Do the charges −1, −1 and 1.1 bind at masses 1, 0.8 and 4?

In the 3D continuum (ħ = 1), three particles with masses 1, 0.8 and 4 and charges −1, −1 and 1.1 have
H = p₁²/2 + 5p₂²/8 + p₃²/8 + 1/r₁₂ − 1.1/r₁₃ − 1.1/r₂₃.
E is the bottom of the spectrum at zero total momentum.

Final and intermediate bounds are rounded outwards (lower ones down, upper ones up), with their coefficients rounded in the safe direction and the masses around a fixed centre up. Percentages come from the printed numbers.

1. The threshold. The atom 13 has reduced mass 0.8 and energy −0.484 and the atom 23 has reduced mass 2/3 and energy −121/300, so binding means E < −0.484. Far away, particle 2 feels −1/(10r), which guarantees some binding but not how much.

2. One exponential. Any state's mean energy bounds E from above. Put r₁₂ = x + y, r₁₃ = x + z, r₂₃ = y + z, with volume r₁₂r₁₃r₂₃ dx dy dz. For the weight exp(−αx − βy − γz), let Π = αβγ. In units of 1/Π³, the overlap (the integral of 1) is 2(α + β + γ)(αβ + αγ + βγ) − 4Π, and the integral of 1/r₁₂ is 2α²β² + (α + β + γ)Π. By parts, ψ = e^(−F) has ⟨p²⟩ = ⟨∇²F⟩/2. Between two exponentials with exponents a, b and a′, b′ at a particle, its p² gives (a + b)(a′ + b′) − (ab′ + a′b)(1 − cos θ), with θ the angle there, and the integral of 1 − cos θ₁ is 4α²(β + γ). Take ψ = exp(−7r₁₃/2 − r₂₃/2).
ψ² has (α, β, γ) = (7, 1, 8), Π = 56 and overlap 2·16·71 − 4·56 = 2048. 1/r₁₂ gives 2·7² + 896 = 994, 1/r₁₃ gives 2·56² + 896 = 7168 and 1/r₂₃ gives 2·8² + 896 = 1024.
Then p₁² gives (7/2)·7168 = 25088, p₂² gives (1/2)·1024 = 512 and p₃² gives (7/2)·7168 + (1/2)·1024 = 25600. The kinetic energy is (1/2)·25088 + (5/8)·512 + (1/8)·25600 = 16064 and the net attraction is −994 + 1.1·7168 + 1.1·1024 = 8017.2.
Multiplying the exponents by λ gives ⟨H⟩ ≤ 7.84375λ² − 3.91464λ. At λ ≈ 0.2495, E ≤ −3.91464²/(4·7.84375) ≤ −0.48842. That is 0.91% below −0.484.

3. Two exponentials. Take ψ = φ + χ, with φ = exp(−5r₁₃ − r₂₃) and χ = exp(r₁₂ − 3r₁₃ − 5r₂₃).
φ² has (α, β, γ) = (10, 2, 12), Π = 240 and overlap 2·24·164 − 4·240 = 6912. 1/r₁₂ gives 2·20² + 5760 = 6560, 1/r₁₃ gives 2·120² + 5760 = 34560 and 1/r₂₃ gives 2·24² + 5760 = 6912.
Then p₁² gives 5·34560 = 172800, p₂² gives 6912 and p₃² gives 5·34560 + 6912 = 179712. The kinetic energy is (1/2)·172800 + (5/8)·6912 + (1/8)·179712 = 113184 and the net attraction is −6560 + 1.1·34560 + 1.1·6912 = 39059.2.
φχ has (α, β, γ) = (7, 5, 14), Π = 490 and overlap 2·26·203 − 4·490 = 8596. 1/r₁₂ gives 2·35² + 12740 = 15190, 1/r₁₃ gives 2·98² + 12740 = 31948 and 1/r₂₃ gives 2·70² + 12740 = 22540. The three 1 − cos θ give 3724, 2100 and 9408.
Then p₁² gives 10·8596 + 5·3724 = 104580, p₂² gives 4·8596 + 2100 = 36484 and p₃² gives 48·8596 − 28·9408 = 149184. The kinetic energy is (1/2)·104580 + (5/8)·36484 + (1/8)·149184 = 187481/2 and the net attraction is −15190 + 1.1·31948 + 1.1·22540 = 44746.8.
χ² has (α, β, γ) = (4, 8, 16), Π = 512 and overlap 2·28·224 − 4·512 = 10496. 1/r₁₂ gives 2·32² + 14336 = 16384, 1/r₁₃ gives 2·64² + 14336 = 22528 and 1/r₂₃ gives 2·128² + 14336 = 47104.
Then p₁² gives −16384 + 3·22528 = 51200, p₂² gives −16384 + 5·47104 = 219136 and p₃² gives 3·22528 + 5·47104 = 303104. The kinetic energy is (1/2)·51200 + (5/8)·219136 + (1/8)·303104 = 200448 and the net attraction is −16384 + 1.1·22528 + 1.1·47104 = 60211.2.
Relative to φ², the other two have the weights 2·(24/49)³ ≈ 0.2350041 and (15/32)³ ≈ 0.1029968. The sums are about 10013.15 for the norm, 155858.9 for the kinetic energy and 55776.44 for the attraction.
Multiplying the exponents by λ gives ⟨H⟩ ≤ 15.5655λ² − 5.57031λ. At λ ≈ 0.1789, E ≤ −5.57031²/(4·15.5655) ≤ −0.49835.

4. Bazley's lower bound. Since p₃² = (p₁ + p₂)² = 3p₁²/8 − 0.6p₂² + 1.6((5/8)p₁ + p₂)², the kinetic energy is at least that of masses 0.915 and 0.910 around a fixed centre. Without 1/r₁₂ the ground state is exp(−1.0065r₁₃ − 1.001r₂₃), at −0.553575 − 0.55055 = −1.104125, and the next level is 0.4129125 higher. The bare ground state has ⟨r₁₂⟩ = 3/2.013 + 3/2.002 − (3·1.0065² + 7·1.0065·1.001 + 3·1.001²)/(2·2.0075³) ≤ 2.180, so by Cauchy–Schwarz 1/r₁₂ is at least 1/2.180 times its projector. That lifts this one state and leaves the next level where it is.
E ≥ −1.104125 + min(1/2.180, 0.4129125) ≥ −0.69122.

Result: −0.69122 ≤ E ≤ −0.49835. The system is bound by at least 0.49835 − 0.484 = 0.01435, or about 3.0% of the atom's binding energy. A large basis gives −0.50226 (uncertified), so the proof finds about 79% of the binding.
Step 3's state has ⟨1/r₁₂⟩ ≤ 0.212, ⟨1/r₁₃⟩ ≈ 0.793 and ⟨1/r₂₃⟩ ≈ 0.305. So it stays below −0.484 while the coefficient of 1/r₁₂ is under 1 + 0.01435/0.212 ≥ 1.067.

Second case. Three particles with masses 1, 0.8 and 4 and charges −1, −0.95 and 1.1 have
H = p₁²/2 + 5p₂²/8 + p₃²/8 + 0.95/r₁₂ − 1.1/r₁₃ − 1.045/r₂₃.

1. The threshold. The atom 13 has reduced mass 0.8 and energy −0.484 and the atom 23 has reduced mass 2/3 and energy −43681/120000, so binding means E < −0.484. Far away, particle 2 feels −0.095/r, which guarantees some binding but not how much.

2. One exponential. Take ψ = exp(−7r₁₃/2 − r₂₃/2).
ψ² has (α, β, γ) = (7, 1, 8), Π = 56 and overlap 2·16·71 − 4·56 = 2048. 1/r₁₂ gives 2·7² + 896 = 994, 1/r₁₃ gives 2·56² + 896 = 7168 and 1/r₂₃ gives 2·8² + 896 = 1024.
Then p₁² gives (7/2)·7168 = 25088, p₂² gives (1/2)·1024 = 512 and p₃² gives (7/2)·7168 + (1/2)·1024 = 25600. The kinetic energy is (1/2)·25088 + (5/8)·512 + (1/8)·25600 = 16064 and the net attraction is −0.95·994 + 1.1·7168 + 1.045·1024 = 8010.58.
Multiplying the exponents by λ gives ⟨H⟩ ≤ 7.84375λ² − 3.91141λ. At λ ≈ 0.2493, E ≤ −3.91141²/(4·7.84375) ≤ −0.48762. That is 0.75% below −0.484.

3. Two exponentials. Take ψ = φ + 0.8χ, with φ = exp(r₁₂ − 4r₁₃ − 5r₂₃) and χ = exp(−5r₁₃ − r₂₃).
φ² has (α, β, γ) = (6, 8, 18), Π = 864 and overlap 2·32·300 − 4·864 = 15744. 1/r₁₂ gives 2·48² + 27648 = 32256, 1/r₁₃ gives 2·108² + 27648 = 50976 and 1/r₂₃ gives 2·144² + 27648 = 69120.
Then p₁² gives −32256 + 4·50976 = 171648, p₂² gives −32256 + 5·69120 = 313344 and p₃² gives 4·50976 + 5·69120 = 549504. The kinetic energy is (1/2)·171648 + (5/8)·313344 + (1/8)·549504 = 350352 and the net attraction is −0.95·32256 + 1.1·50976 + 1.045·69120 = 97660.8.
φχ has (α, β, γ) = (8, 5, 15), Π = 600 and overlap 2·28·235 − 4·600 = 10760. 1/r₁₂ gives 2·40² + 16800 = 20000, 1/r₁₃ gives 2·120² + 16800 = 45600 and 1/r₂₃ gives 2·75² + 16800 = 28050. The three 1 − cos θ give 5120, 2300 and 11700.
Then p₁² gives 15·10760 + 5·5120 = 187000, p₂² gives 4·10760 + 2300 = 45340 and p₃² gives 54·10760 − 29·11700 = 241740. The kinetic energy is (1/2)·187000 + (5/8)·45340 + (1/8)·241740 = 152055 and the net attraction is −0.95·20000 + 1.1·45600 + 1.045·28050 = 241889/4.
χ² has (α, β, γ) = (10, 2, 12), Π = 240 and overlap 2·24·164 − 4·240 = 6912. 1/r₁₂ gives 2·20² + 5760 = 6560, 1/r₁₃ gives 2·120² + 5760 = 34560 and 1/r₂₃ gives 2·24² + 5760 = 6912.
Then p₁² gives 5·34560 = 172800, p₂² gives 6912 and p₃² gives 5·34560 + 6912 = 179712. The kinetic energy is (1/2)·172800 + (5/8)·6912 + (1/8)·179712 = 113184 and the net attraction is −0.95·6560 + 1.1·34560 + 1.045·6912 = 39007.04.
Relative to φ², the other two have the weights 1.6·(36/25)³ ≈ 4.777574 and 0.64·(18/5)³ = 29.85984. The sums are about 273541.9 for the norm, 4456462 for the kinetic energy and 1551315 for the attraction.
Multiplying the exponents by λ gives ⟨H⟩ ≤ 16.2917λ² − 5.67121λ. At λ ≈ 0.1741, E ≤ −5.67121²/(4·16.2917) ≤ −0.49354.

4. Bazley's lower bound. Since p₃² = (p₁ + p₂)² = 0.48p₁² − 12p₂²/13 + (25/13)(0.52p₁ + p₂)², the kinetic energy is at least that of masses 0.893 and 0.982 around a fixed centre. Without 0.95/r₁₂ the ground state is exp(−0.9823r₁₃ − 1.02619r₂₃), at −0.540265 − 0.536184275 = −1.076449275, and the next level is 0.40213820625 higher. The bare ground state has ⟨r₁₂⟩ = 3/1.9646 + 3/2.05238 − (3·0.9823² + 7·0.9823·1.02619 + 3·1.02619²)/(2·2.00849³) ≤ 2.180, so by Cauchy–Schwarz 0.95/r₁₂ is at least 0.95/2.180 times its projector.
E ≥ −1.076449275 + min(0.95/2.180, 0.40213820625) ≥ −0.67432.

Result: −0.67432 ≤ E ≤ −0.49354. The system is bound by at least 0.49354 − 0.484 = 0.00954, or about 2.0% of the atom's binding energy. A large basis gives −0.49631 (uncertified), so the proof finds about 77% of the binding.
Step 3's state has ⟨1/r₁₂⟩ ≤ 0.207, ⟨1/r₁₃⟩ ≈ 0.828 and ⟨1/r₂₃⟩ ≈ 0.261. So it stays below −0.484 while the coefficient of 1/r₁₂ is under 0.95 + 0.00954/0.207 ≥ 0.996.